A moment bootstrap for the Hubbard model on the zigzag ladder at n = 1

Spin-½ electrons move on an infinite one-dimensional lattice. The bonds are of two types:
  α (first neighbours): j–(j+1), with t = 1
  β (second neighbours): j–(j+2), with t = −1
Each site has four bonds.

  H = −Σ_bonds t T_ij + Σ_sites U d_i,

with T_ij = Σ_σ (c†_iσ c_jσ + h.c.), n_i = n_i↑ + n_i↓ and d_i = n_i↑ n_i↓. Here U = 4. There is n = 1 electron per site, and e is the ground-state energy per site. Which families of operators raise the lower bound on e most?

Bounds on e are rounded outwards (lower ones down, upper ones up). Gaps and percentages come from the rounded bounds.

For any operators O_a, the matrix ⟨O_a† O_b⟩ is positive semidefinite. The expectation values (moments) of a ground state averaged over the symmetries of H obey this. So the least energy of all symmetric moments that do, and that have the given density, is a lower bound, which a sum of squares certifies. The equation of motion
  [c_2↑, H] = [c_0↑ + c_4↑] − [c_1↑ + c_3↑] + 4 n_2↓ c_2↑
suggests which O to try.

Positive density matrices on single bonds, kept throughout, give e ≥ −3.1232. At that optimum the amplitudes g = ⟨c†_i↑ c_j↑⟩ around a site have Σg² = 4 × 0.485² ≈ 0.941, above Pauli's limit ⟨n↑⟩(1 − ⟨n↑⟩) = 0.500 × 0.500 ≈ 0.250. Operators are taken from windows: those of radius 0 to 3, counted in bonds, around the site 0 hold 1, 5, 9 and 13 sites. Taking as O every c_i and c†_i in the largest window gives −1.5165. That optimum has Σg² = 2 × 0.196² + 2 × 0.205² ≈ 0.161. The site is empty, spin up, spin down or doubly occupied with probabilities 0.022, 0.478, 0.478 and 0.022, for which Cauchy–Schwarz allows 0.478(√0.022 + √0.022)² ≈ 0.042, so no state has these moments. Adding b_iσ = (2n_i,−σ − 1)c_iσ gives −1.0110. With windows of radius 0, 1, 2 and 3 this bound is −3.1232, −1.1652, −1.0307 and −1.0110.

Upper bounds come from trial states. Uncorrelated sites, filled at random so as to minimize just the on-site terms, have energy 0. A Hartree–Fock state in a quadrupled cell (local spins up to 0.32, hardly any net spin) gives e ≤ −0.6720. Matrix-product states of bond dimension 16, 40 and 100 give e ≤ −0.7433, −0.7757 and −0.7879. A gap is the distance from a lower bound to −0.7879, relative to the energy 0.7879 gained over the uncorrelated sites.

Each round now tries every remaining family and keeps the best. One-site operators fill the window of radius 2, and the others that of radius 1, which has 7 bonds. Here a pair i, j is a bond; a triple i, j, k is any three connected sites; l is two bonds from i; ñ_i = n_i − 1; S is the spin. Adjoints and all spin components are included. The 4-site ρ is the density matrix of the sites 0 1 2 3. A ground state also has ⟨[H, O]⟩ = 0, which is tried for number-conserving O of low degree whose equation needs no new moments. Trials above a size limit were skipped. Each entry is the rise of the rounded lower bound, in percent of the distance 0.2231 from −1.0110 to the upper bound, and 0 stands for anything under 0.05.
family | new moments at first | round 1 | round 2 | round 3 | round 4 | round 5 | round 6
{n_i, n_i², S_i, c†_i c_j} | 76 | 2.6 | 0.1 | 0.4 | 0 | 0 | 0
{c_i c_i, c_i c_j} | 32 | 0 | 0 | 0.3 | 0.2 | 0 | 0
ñ_i c_j | 75 | 9.2 | 2.2 | 3.4 | kept | kept | kept
S_i c_j | 87 | 39.2 | kept | kept | kept | kept | kept
c†_i c_j c_j | 79 | 3.8 | 1.9 | 1.9 | 3.3 | kept | kept
S_i S_j | 15 | 0 | 0 | 0 | 0 | 0 | 0
{c†_i b_j, b†_i b_j} | 150 | 0.9 | 0 | 0 | 0 | 0 | not tried
S_i b_j | 87 | 16.2 | 5.1 | 3.1 | 1.6 | 1.3 | kept
c†_i c_j c_k | 440 | 8.7 | 5.9 | kept | kept | kept | kept
c†_i c_l | 13 | 0 | 0 | 0 | 0 | 0 | 0
c_i c_l | 8 | 0 | 0 | 0 | 0 | 0 | 0
4-site ρ | 451 | 19.1 | 3.0 | 2.4 | 1.3 | 0.6 | 0.9
⟨[H, O]⟩ = 0 | 0 | no equations | no equations | 0.2 | 0.8 | 1.2 | 1.2
Most of what 4-site ρ offered in round 1 is also supplied by S_i c_j. Most of what S_i b_j offered in round 1 is also supplied by S_i c_j.

In the ladder each row adds to those above it. The last columns are some uncertified means at one optimum. Sums and limits use their unrounded values.
added | moments | largest matrix | seconds for this solve alone | lower bound | gap | d_i | T_ij on α | T_ij on β | S_i·S_j on α | S_i·S_j on β | Σg² | its Cauchy–Schwarz limit
bonds only | 18 | 4 | <0.1 | −3.1232 | 296% | 0.189 | 1.940 | −1.940 | −0.466 | −0.466 | 0.941 | 0.235
c_i | 28 | 13 | <0.1 | −1.5165 | 92% | 0.022 | 0.786 | −0.818 | −0.705 | −0.717 | 0.161 | 0.042
b_i | 48 | 26 | <0.1 | −1.0110 | 28% | 0.096 | 0.648 | −0.747 | −0.462 | −0.419 | 0.122 | 0.155
S_i c_j | 135 | 40 | 0.1 | −0.9236 | 17% | 0.124 | 0.575 | −0.846 | −0.072 | −0.201 | 0.131 | 0.187
c†_i c_j c_k | 582 | 88 | 1 | −0.9105 | 16% | 0.126 | 0.564 | −0.852 | −0.070 | −0.179 | 0.130 | 0.189
ñ_i c_j | 636 | 102 | 1 | −0.9030 | 15% | 0.127 | 0.551 | −0.859 | −0.066 | −0.181 | 0.130 | 0.189
c†_i c_j c_j | 697 | 116 | 2 | −0.8956 | 14% | 0.128 | 0.541 | −0.865 | −0.062 | −0.183 | 0.130 | 0.190
S_i b_j | 969 | 130 | 3 | −0.8928 | 13% | 0.129 | 0.542 | −0.868 | −0.060 | −0.182 | 0.131 | 0.192
⟨[H, O]⟩ = 0 | 969 | 130 | 3 | −0.8901 | 13% | 0.135 | 0.546 | −0.885 | −0.057 | −0.183 | 0.135 | 0.197
A spin with four neighbours has Σ_j S_i·S_j ≥ −1.5. In the row 'b_i', a site holds a spin with probability 0.808, which allows −1.212, yet the sum is −1.761. The later rows respect this to 0.01.

From the bound −0.8901 after round 6, leaving out c_i costs 0.1138; b_i costs 0.0441; S_i c_j costs 0.0284; c†_i c_j c_k costs 0.0132; ñ_i c_j costs 0.0083; c†_i c_j c_j costs 0.0077; S_i b_j costs 0.0028; ⟨[H, O]⟩ = 0 costs 0.0027.

The gap 0.1022 of the best bound splits among the terms of H by the difference of their uncertified means:
term | coefficient per site | mean in the bound | in the best trial state | part of the gap
d_i | 4 | 0.1353 | 0.1470 | 0.047
T_ij on α bonds | −1 | 0.5457 | 0.5468 | −0.001
T_ij on β bonds | 1 | −0.8855 | −0.8292 | 0.056

Result: −0.8901 ≤ e ≤ −0.7879, a gap of 13%. The best mean-field energy found, −0.6720, is too high by 0.1159 to 0.2181.